Cutting planes from counting electrons and coupling spins: 8 electrons in 8 orbitals of the triplet [C]=C=C=N

The triplet C₃HN (SMILES [C]=C=C=N, with its heavy atoms numbered from the left). It lies in the xy plane. Bond lengths in Å: C1–C2 1.24; C2–C3 1.33; C3–N 1.22. We keep 8 electrons in 8 localized ROHF/6-31G orbitals of the triplet, and freeze the other 18. Filled in the mean field: 1 = πz(C3–N), 2 = π(C1–C2), 3 = πz(C1–C2). Half filled: 4 = sp(C1), 5 = p(C1) − sp(C3). Empty: 6 = πz*(C1–C2), 7 = πz*(C3–N), 8 = π*(C1–C2–C3).

H = Σ h_pq E_pq + ½ Σ (pq|rs)(E_pq E_rs − δ_qr E_ps), where E_pq = a_p†a_q + b_p†b_q, and a and b annihilate up and down electrons. Our bounds are for this finite model, defined by these rounded integrals, with h_pq = h_qp, (pq|rs) = (qp|rs) = (rs|pq) and all others zero. Repulsion integrals under 15 were replaced by their mean field. All energies are in millihartree.
h11 = −2385, h22 = −2847, h33 = −2861, h44 = −2713, h55 = −2439, h66 = −2558, h77 = −2166, h88 = −2453, h13 = −55, h16 = 83, h17 = −224, h24 = −6, h25 = −39, h28 = 94, h36 = 48, h37 = 66, h45 = −14, h48 = 1, h58 = −81, h67 = 3
(11|11) = 510, (11|22) = 230, (11|33) = 220, (11|44) = 155, (11|55) = 331, (11|66) = 211, (11|77) = 497, (11|88) = 268, (22|22) = 443, (22|33) = 415, (22|44) = 375, (22|55) = 330, (22|66) = 424, (22|77) = 275, (22|88) = 440, (33|33) = 462, (33|44) = 395, (33|55) = 308, (33|66) = 470, (33|77) = 267, (33|88) = 418, (44|44) = 664, (44|55) = 292, (44|66) = 470, (44|77) = 176, (44|88) = 379, (55|55) = 381, (55|66) = 313, (55|77) = 373, (55|88) = 363, (66|66) = 511, (66|77) = 251, (66|88) = 432, (77|77) = 536, (77|88) = 322, (88|88) = 476
(17|17) = 146, (23|23) = 18, (24|24) = 21, (25|25) = 80, (26|26) = 15, (28|28) = 98, (34|34) = 23, (36|36) = 134, (37|37) = 26, (45|45) = 20, (46|46) = 49, (48|48) = 32, (57|57) = 19, (58|58) = 97, (68|68) = 16
(11|13) = 19, (11|16) = 46, (11|17) = −57, (11|25) = −68, (11|36) = −40, (11|37) = 49, (11|58) = −90, (22|16) = −23, (22|17) = 52, (22|25) = 25, (22|28) = −49, (22|36) = −26, (22|37) = −34, (22|58) = 47, (22|67) = 27, (33|16) = −30, (33|17) = 51, (33|25) = 33, (33|28) = −40, (33|36) = −23, (33|37) = −47, (33|58) = 50, (33|67) = 30, (44|13) = −29, (44|16) = −45, (44|17) = 29, (44|25) = 114, (44|28) = 62, (44|36) = 121, (44|37) = −42, (44|48) = −24, (44|58) = 122, (55|17) = 46, (55|25) = −31, (55|28) = 21, (55|37) = 15, (55|58) = −45, (66|16) = −37, (66|17) = 43, (66|25) = 55, (66|28) = −19, (66|36) = 16, (66|37) = −50, (66|58) = 75, (66|67) = 26, (77|13) = 30, (77|16) = 37, (77|25) = −82, (77|36) = −59, (77|37) = 51, (77|58) = −102, (88|16) = −17, (88|17) = 60, (88|28) = −49, (88|36) = −38, (88|37) = −26, (88|58) = 19, (88|67) = 30
(13|17) = 22, (13|25) = −21, (13|36) = −21, (13|58) = −20, (16|17) = −20, (16|25) = −18, (16|36) = −15, (16|58) = −23, (17|25) = −19, (17|67) = 23, (24|45) = 19, (24|48) = 17, (25|28) = 35, (25|36) = 62, (25|37) = −25, (25|58) = 77, (28|36) = 81, (28|37) = 16, (28|67) = −20, (34|46) = 28, (36|58) = 46, (36|67) = −26, (37|58) = −32, (45|48) = 23

How far can a lower bound on the energy E of the lowest triplet be raised by linear inequalities that can be derived by hand, with no new matrix conditions? The variational 2-RDM (two-electron reduced density matrix) lower bound, or bootstrap, is a semidefinite program. Its unknowns are the one- and two-body moments (expectation values), and it minimizes ⟨H⟩ under conditions that the true state meets. The moments that it finds, the minimizer, need not be those of any state. They can be taken real, and averaged over spin rotations and the changes of orbitals' signs that leave H unchanged. For an open shell, averaging over rotations makes the program smaller but the bound weaker. We start with the sum rules ⟨N⟩ = 8, ⟨E_pq N⟩ = 8⟨E_pq⟩ and ⟨S²⟩ = 2, and with ⟨O†O⟩ ≥ 0 for every O that removes two electrons (the P condition), adds two (Q) or moves one (G). At each step we try several further conditions, and keep the cheapest that gains at least three quarters as much as the best.

For orbital 1, say, n1 = E11, m1 = 2 − n1, q1 = n1 − 1, S1 is its spin, and z1, s1 and d1 project on zero, single and double occupation. A configuration lists the number of electrons in each orbital. The upper bound comes from a trial state, here the lowest triplet eigenvector, at −12673.975. Its main configurations, with their weights rounded down, are 22211000 87.3%, 02211020 2.5%, 21211001 2.2%, 22011200 1.7%, 22111100 1.3%, 21111101 1.0%. Numbers are computed in floating point unless they are called proved. Proved bounds are rounded outwards. Unproved energies and gains can be off by 1 in their last digit, as we round them so that they add up. Working uses the printed numbers, an expectation value given without working uses the unrounded moments, and a 0 may be a small number rounded.

Step 1. P, Q and G give −12715.144, which leaves a gap of 41.169. We show a few of the moments, rounded, in units of 10⁻³. We mostly pick ones that differ a lot from the trial state's, or that a test below depends on.
moment | meaning | trial state | minimizer
d7 | πz*(C3–N) doubly occupied | 29 | 47
q4 | excess electrons in sp(C1) | 1 | 187
s4 | sp(C1) singly occupied | 999 | 796
m2n8 | holes in π(C1–C2) times electrons in π*(C1–C2–C3) | 69 | 124
S1·S4 | spin correlation of πz(C3–N) and sp(C1) | −1 | 28
S4·S7 | spin correlation of sp(C1) and πz*(C3–N) | −1 | 27
E52 | an electron from π(C1–C2) to orbital 5 | −45 | −111
Against the trial state, the minimizer changes the terms of H that move no electrons by +70.82. Among the others, it saves most on moving an electron from π(C1–C2) to orbital 5 (−13.33), then two electrons from π(C1–C2) and πz(C1–C2) to πz*(C1–C2) and π*(C1–C2–C3) (−12.55), then an electron from orbital 5 to π*(C1–C2–C3) (−10.96).

To find the numbered tests, we scan thousands of simple inequalities at the minimizer, and pick a few that it breaks, favouring short ones with a large estimated gain.

(1) While sp(C1) holds one electron, the other orbitals have spin ½ or 3/2, to make 1 in all. Then S4·S = ½(S² + S4² − (S − S4)²) is 1 or −½. So S4·S ≤ s4.
⟨S4·S⟩ = ⟨¾ s4 + S1·S4 + S2·S4 + S3·S4 + S4·S5 + S4·S6 + S4·S7 + S4·S8⟩ = ¾(796) + 28 + 21 + 4 + 197 + 8 + 27 + 1 = 883
⟨s4 − S4·S⟩ = 796 − 883 = −87, which is impossible. The trial state gives 19.9. Mixing in 87/106.9 ≈ 81% of the trial state would repair it, so alone it can close at most that much of the gap.

(2) The spin of sp(C1) can couple to πz*(C3–N) only while that holds one electron, and S4·S7 is −¾ in a singlet and ¼ in a triplet. So S4·S7 ≤ ¼ s7.
⟨¼ s7 − S4·S7⟩ = ¼(28) − 27 = −20, which is impossible. The trial state gives 3.5. So alone it can close at most 20/23.5 ≈ 85% of the gap.

(3) An odd number of electrons in π(C1–C2), orbital 5 and π*(C1–C2–C3) leaves a net spin. With Y = m2 − q5 − n8 and T = S2 + S5 + S8, Y + 2Tz is odd, so its square is at least 1, and averaging over rotations gives 3Y² + 4T² ≥ 3.
⟨Y²⟩ = ⟨1 + m2 + n8 + 2 z2 − s5 + 2 d8 − 2 m2q5 − 2 m2n8 + 2 q5n8⟩ = 1000 + 112 + 70 + 2(22) − 839 + 2(25) − 2(33) − 2(124) + 2(2) = 127
⟨T²⟩ = ⟨¾ s2 + ¾ s5 + ¾ s8 + 2 S2·S5 + 2 S2·S8 + 2 S5·S8⟩ = ¾(68) + ¾(839) + ¾(21) + 2(−25) + 2(−12) + 2(−27) = 568
⟨3Y² + 4T² − 3⟩ = 3(127) + 4(568) − 3000 = −347, which is impossible. The trial state gives 29.4.

A condition's cost is its number of Lagrange multipliers: one for an equation or inequality, and r(r + 1)/2 for each spin block with r rows, which makes 6304 for P, Q and G. Its gain is the rise in the bound when we add it and solve again.
condition | cost | gain
(1) alone | 1 | 2.593
(2) alone | 1 | 0.945
(3) alone | 1 | 0.993
(1), (2) and (3) | 3 | 3.400
(1) for every choice of orbitals | 8 | 4.245
(2) for every choice of orbitals | 56 | 3.476
(3) for every choice of orbitals | 56 | 0.993
We keep (1), (2) and (3), and the gap falls to 37.769.

Step 2.
moment | meaning | trial state | minimizer
s4 | sp(C1) singly occupied | 999 | 822
m1n7 | holes in πz(C3–N) times electrons in πz*(C3–N) | 122 | 182
m2n8 | holes in π(C1–C2) times electrons in π*(C1–C2–C3) | 69 | 124
S5·S7 | spin correlation of orbital 5 and πz*(C3–N) | 0 | 23
E62E83 | electrons from π(C1–C2) to πz*(C1–C2) and from πz(C1–C2) to π*(C1–C2–C3) | 88 | 170

(4) An odd number of electrons in πz(C3–N), orbital 5 and πz*(C3–N) leaves a net spin. With Y = m1 − q5 − n7 and T = S1 − S5 + S7, Y + 2Tz is odd, so 3Y² + 4T² ≥ 3.
⟨Y²⟩ = ⟨1 + m1 + n7 + 2 z1 − s5 + 2 d7 − 2 m1q5 − 2 m1n7 + 2 q5n7⟩ = 1000 + 111 + 109 + 2(46) − 885 + 2(43) − 2(32) − 2(182) + 2(4) = 93
⟨T²⟩ = ⟨¾ s1 + ¾ s5 + ¾ s7 − 2 S1·S5 + 2 S1·S7 − 2 S5·S7⟩ = ¾(19) + ¾(885) + ¾(23) − 2(18) + 2(−2) − 2(23) ≈ 609
⟨3Y² + 4T² − 3⟩ = 3(93) + 4(609) − 3000 = −285, which is impossible. The trial state gives 68. So alone it can close at most 285/353 ≈ 81% of the gap.

(5) X = m2 − n8, or 2 less the electrons in π(C1–C2) and π*(C1–C2–C3), takes integer values, so X² ≥ X.
⟨X⟩ = ⟨m2 − n8⟩ = 129 − 70 = 59
⟨X²⟩ = ⟨m2 + n8 + 2 z2 + 2 d8 − 2 m2n8⟩ = 129 + 70 + 2(19) + 2(24) − 2(124) = 37
⟨½X(X − 1)⟩ = ½(37) − ½(59) = −11, which is impossible. The trial state gives 6.6. So alone it can close at most 11/17.6 ≈ 62% of the gap.

(6) W = S3·S7 − 3 S5·S7 vanishes unless πz*(C3–N) has an unpaired electron. If only orbital 3 has one too, W ≥ −¾, and if only 5 has, W ≥ −¾. If both have, W is −½ in the quartet and ½ ± ½√13 in the doublets. So, rounding down, W ≥ −(11/8) s7.
⟨(11/8) s7 + S3·S7 − 3 S5·S7⟩ = (11/8)(23) + (−10) − 3(23) ≈ −47, which is impossible. The trial state gives 11.3. So alone it can close at most 47/58.3 ≈ 81% of the gap.

condition | cost | gain
(4) alone | 1 | 1.136
(5) alone | 1 | 0.446
(6) alone | 1 | 0.699
(5) for every choice of orbitals | 28 | 0.446
(4) for every choice of orbitals | 168 | 1.136
(6) for every choice of orbitals | 336 | 1.142
We keep (4) alone, and the gap falls to 36.633.

Step 3.
moment | meaning | trial state | minimizer
d8 | π*(C1–C2–C3) doubly occupied | 8 | 24
s4 | sp(C1) singly occupied | 999 | 815
m2n8 | holes in π(C1–C2) times electrons in π*(C1–C2–C3) | 69 | 124
S5·S7 | spin correlation of orbital 5 and πz*(C3–N) | 0 | 18
E85 | an electron from orbital 5 to π*(C1–C2–C3) | 6 | 16

(7) X = m2 − q5 − n8, or 3 less the electrons in π(C1–C2), orbital 5 and π*(C1–C2–C3), takes integer values, so X² ≥ X.
⟨X⟩ = ⟨m2 − q5 − n8⟩ = 135 − (−87) − 70 = 152
⟨X²⟩ = ⟨1 + m2 + n8 + 2 z2 − s5 + 2 d8 − 2 m2q5 − 2 m2n8 + 2 q5n8⟩ = 1000 + 135 + 70 + 2(19) − 888 + 2(24) − 2(40) − 2(124) + 2(9) = 93
⟨½X(X − 1)⟩ = ½(93) − ½(152) = −29.5, which is impossible. The trial state gives 0.2.

(8) W = 2 S5·S8 + S2·S8 vanishes unless π*(C1–C2–C3) has an unpaired electron. If only orbital 5 has one too, W ≥ −3/2, and if only 2 has, W ≥ −¾. If both have, W is ¾ in the quartet and −¾ ± ½√3 in the doublets. So, rounding down, W ≥ −(13/8) s8.
⟨(13/8) s8 + 2 S5·S8 + S2·S8⟩ = (13/8)(21) + 2(−26) + (−10) ≈ −27.9, which is impossible. The trial state gives 41. So alone it can close at most 27.9/68.9 ≈ 40% of the gap.

(9) The spin of orbital 5 can couple to πz*(C3–N) only while that holds one electron. So S5·S7 ≤ ¼ s7.
⟨¼ s7 − S5·S7⟩ = ¼(29) − 18 = −10.75, which is impossible. The trial state gives 2.6. So alone it can close at most 10.75/13.35 ≈ 81% of the gap.

condition | cost | gain
(7) alone | 1 | 0.469
(8) alone | 1 | 0.286
(9) alone | 1 | 0.194
(6) alone | 1 | 0.128
(7) for every choice of orbitals | 56 | 0.469
(9) for every choice of orbitals | 56 | 1.022
(8) for every choice of orbitals | 336 | 0.286
(6) for every choice of orbitals | 336 | 0.306
We keep (9) for every choice of orbitals, and the gap falls to 35.611.

Step 4.
moment | meaning | trial state | minimizer
d8 | π*(C1–C2–C3) doubly occupied | 8 | 24
q4 | excess electrons in sp(C1) | 1 | 149
s4 | sp(C1) singly occupied | 999 | 839
m1n7 | holes in πz(C3–N) times electrons in πz*(C3–N) | 122 | 165
E62E83 | electrons from π(C1–C2) to πz*(C1–C2) and from πz(C1–C2) to π*(C1–C2–C3) | 88 | 163
Against the trial state, the minimizer changes the terms of H that move no electrons by +58.43. Among the others, it saves most on moving two electrons from π(C1–C2) and πz(C1–C2) to πz*(C1–C2) and π*(C1–C2–C3) (−11.20), then an electron from orbital 5 to π*(C1–C2–C3) (−9.40), then an electron from π(C1–C2) to π*(C1–C2–C3) (−7.78).

(10) An odd number of electrons in πz(C3–N), orbital 5 and πz*(C3–N) leaves a net spin. With Y = m1 − q5 − n7 and T = S1 − S5 + S7 − 2 S8, Y + 2Tz is odd, so 3Y² + 4T² ≥ 3.
⟨Y²⟩ = ⟨1 + m1 + n7 + 2 z1 − s5 + 2 d7 − 2 m1q5 − 2 m1n7 + 2 q5n7⟩ = 1000 + 107 + 104 + 2(41) − 896 + 2(37) − 2(41) − 2(165) + 2(14) = 87
⟨T²⟩ = ⟨¾ s1 + ¾ s5 + ¾ s7 + 3 s8 − 2 S1·S5 + 2 S1·S7 − 4 S1·S8 − 2 S5·S7 + 4 S5·S8 − 4 S7·S8⟩ = ¾(26) + ¾(896) + ¾(29) + 3(23) − 2(6) + 2(−2) − 4(6) − 2(7) + 4(−25) − 4(0) ≈ 628
⟨3Y² + 4T² − 3⟩ = 3(87) + 4(628) − 3000 = −227, which is impossible. The trial state gives 368. So alone it can close at most 227/595 ≈ 38% of the gap.

(11) W = S5·S8 − S1·S8 vanishes unless π*(C1–C2–C3) has an unpaired electron. If only orbital 5 has one too, W ≥ −¾, and if only 1 has, W ≥ −¼. If both have, W is 0 in the quartet and ±½√3 in the doublets. So, rounding down, W ≥ −⅞ s8.
⟨⅞ s8 + S5·S8 − S1·S8⟩ = ⅞(23) + (−25) − 6 ≈ −10.9, which is impossible. The trial state gives 23.9. So alone it can close at most 10.9/34.8 ≈ 31% of the gap.

(12) X = q4 + n6 − m3, the electrons in πz(C1–C2), sp(C1) and πz*(C1–C2) less 3, takes integer values, so X² ≥ X.
⟨X⟩ = ⟨q4 + n6 − m3⟩ = 149 + 129 − 144 = 134
⟨X²⟩ = ⟨1 + m3 + n6 + 2 z3 − s4 + 2 d6 − 2 m3q4 − 2 m3n6 + 2 q4n6⟩ = 1000 + 144 + 129 + 2(34) − 839 + 2(42) − 2(18) − 2(189) + 2(−32) = 108
⟨½X(X − 1)⟩ = ½(108) − ½(134) = −13, which is impossible. The trial state gives 7.1. So alone it can close at most 13/20.1 ≈ 65% of the gap.

A triangle inequality says that the probabilities of an occupation pattern on three spin orbitals and of its opposite have a nonnegative sum.
condition | cost | gain
(10) alone | 1 | 0.183
(11) alone | 1 | 0.110
(12) alone | 1 | 0.151
(7) alone | 1 | 0.219
(12) for every choice of orbitals | 56 | 0.151
(7) for every choice of orbitals | 56 | 0.219
(11) for every choice of orbitals | 336 | 0.110
all triangle inequalities | 1120 | 0.676
We keep all triangle inequalities, and the gap falls to 34.935.

Step 5.
moment | meaning | trial state | minimizer
q4 | excess electrons in sp(C1) | 1 | 150
s4 | sp(C1) singly occupied | 999 | 837
S1·S3 | spin correlation of πz(C3–N) and πz(C1–C2) | −1 | 7
S1·S4 | spin correlation of πz(C3–N) and sp(C1) | −1 | 7
E62E83 | electrons from π(C1–C2) to πz*(C1–C2) and from πz(C1–C2) to π*(C1–C2–C3) | 88 | 164

(13) While πz(C3–N) holds one electron, the other orbitals have spin ½ or 3/2, to make 1 in all. Then S1·S = ½(S² + S1² − (S − S1)²) is 1 or −½. So S1·S ≤ s1.
⟨S1·S⟩ = ⟨¾ s1 + S1·S2 + S1·S3 + S1·S4 + S1·S5 + S1·S6 + S1·S7 + S1·S8⟩ = ¾(26) + 7 + 7 + 7 + 7 + (−3) + (−1) + 6 = 49.5
⟨s1 − S1·S⟩ = 26 − 49.5 = −23.5, which is impossible. The trial state gives 5.3. So alone it can close at most 23.5/28.8 ≈ 82% of the gap.

condition | cost | gain
(13) alone | 1 | 0.280
(7) alone | 1 | 0.179
(13) for every choice of orbitals | 8 | 0.505
(7) for every choice of orbitals | 56 | 0.179
We keep (13) for every choice of orbitals, and the gap falls to 34.430.

Erdahl's T1 condition is ⟨O†O + OO†⟩ ≥ 0 for any sum O of products of three annihilators. The three-body terms cancel. T2 is like T1, but for products of a creator followed by two annihilators. T2′ extends T2 by letting each of its two squares add its own single annihilators, on any of the same orbitals, to O.
These five additions cost 1188, and close 16% of the gap. Leaving out each addition in turn would lose 0.000, 0.000, 0.517, 0.803 and 0.505. So (1), (2) and (3), for one, could now be dropped. For comparison, P, Q and G would leave 16.504 with all of T1 at a cost of 15792, or 5.950 with all of T2′ at a cost of 164856. On top of all of T2′, our inequalities would still gain 0.170, so it doesn't imply them all.

For the member of the multiplet with Sz = S, which S₊ annihilates, instead of the average over rotations, P, Q and G alone would cost 18200 and leave an energy gap of 14.757.

For the conditions that we kept, the Lagrange multipliers write H as a constant plus terms with nonnegative expectation values (a sum-of-squares certificate, too long to print). Rounding them and the trial state, checking in exact arithmetic and rounding the result outwards proves −12708.406 ≤ E ≤ −12673.974.
Evaluating the certificate in the trial state shows where the remaining gap is, rounded so as to add up: 4.905 in P, 3.784 in Q, 22.327 in G, 0.546 in (1), (2) and (3), 0.801 in (9) for every choice of orbitals, 0.883 in all triangle inequalities and 1.184 in (13) for every choice of orbitals. The other condition has under 0.001.